A particle in a floor plan of five rectangles

· · A
B C D
E · ·

The columns are 1, 3 and 1 wide, and the rows, from the top, 1, 1 and 3 high. Bound the lowest eigenvalue λ of the continuum −∇² in the lettered region, with ψ = 0 on its walls. How much does λ rise when one rectangle is removed?

Bounds, including those on each rise, are rounded outwards (lower ones down, upper ones up). Gaps and rises come from the printed bounds.

Enlarging the region lowers λ, so the enclosing 5×5 box gives λ ≥ π²(1/25 + 1/25) ≥ 0.7895. Rounding it into a disc of the same area 9 also lowers it (Faber–Krahn), so λ ≥ 2.4048²π/9 ≥ 2.018. Along a wall-to-wall chord of length ℓ, the kinetic energy is at least π²/ℓ² per unit probability. Summed over the axis-parallel chords through a point, 1/ℓ² is 1/25 + 1/16 = 41/400 in B; 1/25 + 1/4 = 29/100 in D; 1/25 + 1 = 26/25 in C; 1/16 + 1 = 17/16 in E; 1/4 + 1 = 5/4 in A. So λ ≥ 41π²/400 ≥ 1.011.

The inscribed 5×1 rectangle BCD gives λ ≤ 26π²/25 ≤ 10.27. A better trial state mixes the normalized ground states of three rectangles, each extended by zero: u₁ on BCD (5×1, level 10.27), u₂ on BE (1×4, level 10.49) and u₃ on AD (1×2, level 12.34). Where they overlap, (∫uᵢuⱼ, ∫∇uᵢ·∇uⱼ) is (0.0418, 0.0424) for u₁u₂; (0.104, 0.300) for u₁u₃. These are rounded to the safe side, and ψ = 10u₁ + 6u₂ + 3u₃ has ∫ψ² ≥ 156.256 and ∫|∇ψ|² ≤ 1538.788, so λ ≤ 9.848.

Hersch's method gives each shared edge its own number p, and adds p∫ψ² over that edge to the energy on one side and −p∫ψ² on the other, which changes nothing in total. Each rectangle then separates into intervals with these Robin coefficients at their ends (∞ at walls), and λ is at least the lowest rectangle's level. The table gives each interval's two coefficients and its ground state, with rounded constants and coordinates measured within the rectangle, and adds up the exact levels, each rounded down.

rectangle | x ends: ground state | y ends: ground state | level ≥
A | (∞, ∞): sin(πx) | (−1.4, ∞): sinh(1.14(1−y)) | 9.86 − 1.31 = 8.55
B | (∞, 1.1): sin(2.06x) | (1.1, ∞): sin(2.06(1−y)) | 4.24 + 4.24 = 8.48
C | (−1.1, −0.9): cosh(1.12(3−x) − 1.1) | (∞, ∞): sin(πy) | −1.27 + 9.86 = 8.59
D | (0.9, ∞): sin(1.99(1−x)) | (∞, 1.4): sin(2.15y) | 3.97 + 4.61 = 8.58
E | (∞, ∞): sin(πx) | (∞, −1.1): sinh(1.10y) | 9.86 − 1.21 = 8.65

Hence λ ≥ 8.48, set by B. Subdividing tightens this. Each row below uses the optimal p on its grid for the lower bound, and Rayleigh–Ritz with piecewise biquadratic functions for the upper one. Graded parts grow as 1:3:5:… from both ends.

parts per side | numbers p | functions | lower | upper | gap/upper | time
1 | 4 | 9 | 8.57 | 9.40 | 8.8% | 6 ms
2 equal | 28 | 57 | 8.70 | 9.28 | 6.3% | 10 ms
4 equal | 136 | 273 | 8.90 | 9.20 | 3.3% | 20 ms
8 equal | 592 | 1185 | 9.03 | 9.18 | 1.6% | 60 ms
8 graded | 592 | 1185 | 9.102 | 9.160 | 0.63% | 60 ms
16 graded | 2464 | 4929 | 9.140 | 9.157 | 0.19% | 0.2 s

The certificate's 8.48 closes 91% of the gap between Faber–Krahn's 2.018 and the upper bound 9.157.

Removing a rectangle can only raise λ. The same method encloses the new level, here for four of the rectangles, favouring the well-occupied ones, beside the (uncertified) probability that each held before. Rises are measured from [9.140, 9.157].

removed | probability | lower | upper | rise
B, which cuts off E | 40% | 9.340 | 9.368 | 1.9% to 2.5%
C, which cuts off AD | 31% | 10.48 | 10.49 | 14% to 15%
D, which cuts off A | 4.9% | 9.153 | 9.182 | at most 0.46%
E | 23% | 9.332 | 9.359 | 1.9% to 2.4%